Casimir bounds for Cu₁₁Ni₄ as a centred cube with capped faces and no cube edges

Sites 1, 4, 6, 7, 9…15 are Cu²⁺ (s = 1/2); sites 2, 3, 5, 8 are Ni²⁺ (s = 1). H = Σ J Sᵢ·Sⱼ over 32 bonds (model values, cm⁻¹):
J = 60 on 1–15, 4–15, 6–15, 7–15
J = 40 on 1–9, 1–11, 1–13, 2–10, 2–11, 2–13, 2–15, 3–9, 3–12, 3–13, 3–15, 4–10, 4–12, 4–13, 5–9, 5–11, 5–14, 5–15, 6–10, 6–11, 6–14, 7–9, 7–12, 7–14, 8–10, 8–12, 8–14, 8–15
Bound E₀, the lowest of its 165,888 energies, by splitting H into solvable pieces.

Bounds are rounded outwards (lower ones down, upper ones up). Gaps, the slack and its shares come from the printed numbers.

If H is a sum of pieces, E₀ is at least the sum of their lowest eigenvalues. S(A) sums the spins on the sites A, so S(A)² = Σ s(s+1) + 2Σ Sᵢ·Sⱼ. Two such spins of sizes a and b, coupled to c (written a ⊗ b → c), have S(A)·S(B) = [c(c+1) − a(a+1) − b(b+1)]/2. Images are under the 24 symmetries generated by (3 5)(4 6)(11 13)(12 14), (1 4)(5 8)(9 12)(10 11) and (1 4)(2 3)(5 8)(6 7)(9 10)(11 12).

Minimizing each bond, E₀ ≥ −12×40×(1/2)×(1/2 + 1) − 4×60×(1/2)×(1/2 + 1) − 16×40×(1/2)×(1 + 1) = −1180. That would need S₁₅·S(1…8) = −4×0.75 − 4×1 = −7, below its minimum −3.5.

A star is a site with some of its neighbours. A linear program shares the couplings among stars:
  20 S₁₅·S(1…8) ≥ −20×(1/2)×(6 + 1) = −70
  (20/3) S₁₅·S(1,2,3,4,6,7) ≥ −(20/3)×(1/2)×(4 + 1) = −50/3 [6 images]
  40 S₉·S(1,3,5,7) ≥ −40×(1/2)×(3 + 1) = −80 [6 images]
Pairs in several pieces get their full J: 20 + 6×20/3 = 60 on 1–15; 20 + 3×20/3 = 40 on 2–15 (and pairs equivalent by symmetry). So E₀ ≥ −70 − 6×50/3 − 6×80 = −650. Bicliques such as S(9,15)·S(1,3,5,7) gain nothing.

Any state's mean energy bounds E₀ from above. A collinear state with 9…15 down satisfies every bond and gives −16×20 − 4×15 − 12×10 = −500. In a coupled state Sᵢ acts as gᵢS(A) (projection theorem), with g = 1 at first. Joining A to B adds the energy K times the product S(A)·S(B), where K = Σ J gᵢgⱼ over the bonds between them:
  Align S(1,3,5,7) to 3: g = 1/6 for s = 1/2 and 1/3 for s = 1.
  Align S(2,4,6,8) to 3: g = 1/6 for s = 1/2 and 1/3 for s = 1.
  Align S(11…15) to 5/2: g = 1/5.
  S(2,4,6,8) with S₁₀, 3 ⊗ 1/2 → 5/2: product (8.75 − 12 − 0.75)/2 = −2, K = 2×40×(1/3) + 2×40×(1/6) = 40, energy −80; g scales by (12 − 2)/8.75 = 8/7 and −1/7.
  S(1,3,5,7) with S₉, 3 ⊗ 1/2 → 5/2: product (8.75 − 12 − 0.75)/2 = −2, K = 2×40×(1/6) + 2×40×(1/3) = 40, energy −80; g scales by (12 − 2)/8.75 = 8/7 and −1/7.
  S(1,3,5,7,9) with S(2,4,6,8,10), 5/2 ⊗ 5/2 → 5: product (30 − 8.75 − 8.75)/2 = 6.25, K = 0, energy 0; g scales by 1/2 and 1/2.
  S(1…10) with S(11…15), 5 ⊗ 5/2 → 5/2: product (8.75 − 30 − 8.75)/2 = −15, K = 8×40×(2/21)×(1/5) + 4×60×(2/21)×(1/5) + 12×40×(4/21)×(1/5) = 608/21, energy −3040/7.
So E₀ ≤ −2×80 − 3040/7 = −4160/7, with S = 5/2.

method | certified E₀ | relative gap to −625.21
32 bonds | ≥ −1180.00 | 89%
+ 401 stars | ≥ −650.00 | 4.0%
+ 90 bicliques | ≥ −650.00 | 4.0%
+ mixtures of S(A)², S(B)², S(A)·S(B) on pairs, ≤ 6 connected sites, stars or bicliques (0.1 s) | ≥ −650.00 | 4.0%
SDP, ⟨O†O⟩ ≥ 0 for O linear in the spins (13 moments, <0.1 s) | ≥ −1323.84 | 112%
SDP, O quadratic (270 moments, 0.2 s) | ≥ −627.86 | 0.42%
collinear | ≤ −500.00 | 20%
coupled | ≤ −594.28 | 4.9%
matrix-product state (80 multiplets kept, S = 5/2, 2 s) | ≤ −625.21 | 0

Uncertified ⟨Sᵢ·Sⱼ⟩, averaged over images, in the matrix-product state (coupled state in brackets): −0.320 (−0.302) on 1–9, −0.304 (−0.286) on 1–15, −0.649 (−0.603) on 2–10, −0.543 (−0.571) on 2–15. The last split's slack, −625.21 + 650 = 24.79, divides among its pieces by how far their means in that state (from unrounded correlations) exceed their minima:
piece | mean | minimum | share with images
40 S₉·S(1,3,5,7) | −77.58 | −80 | 59%
(20/3) S₁₅·S(1,2,3,4,6,7) | −15.34 | −50/3 | 32%
20 S₁₅·S(1…8) | −67.7 | −70 | 9%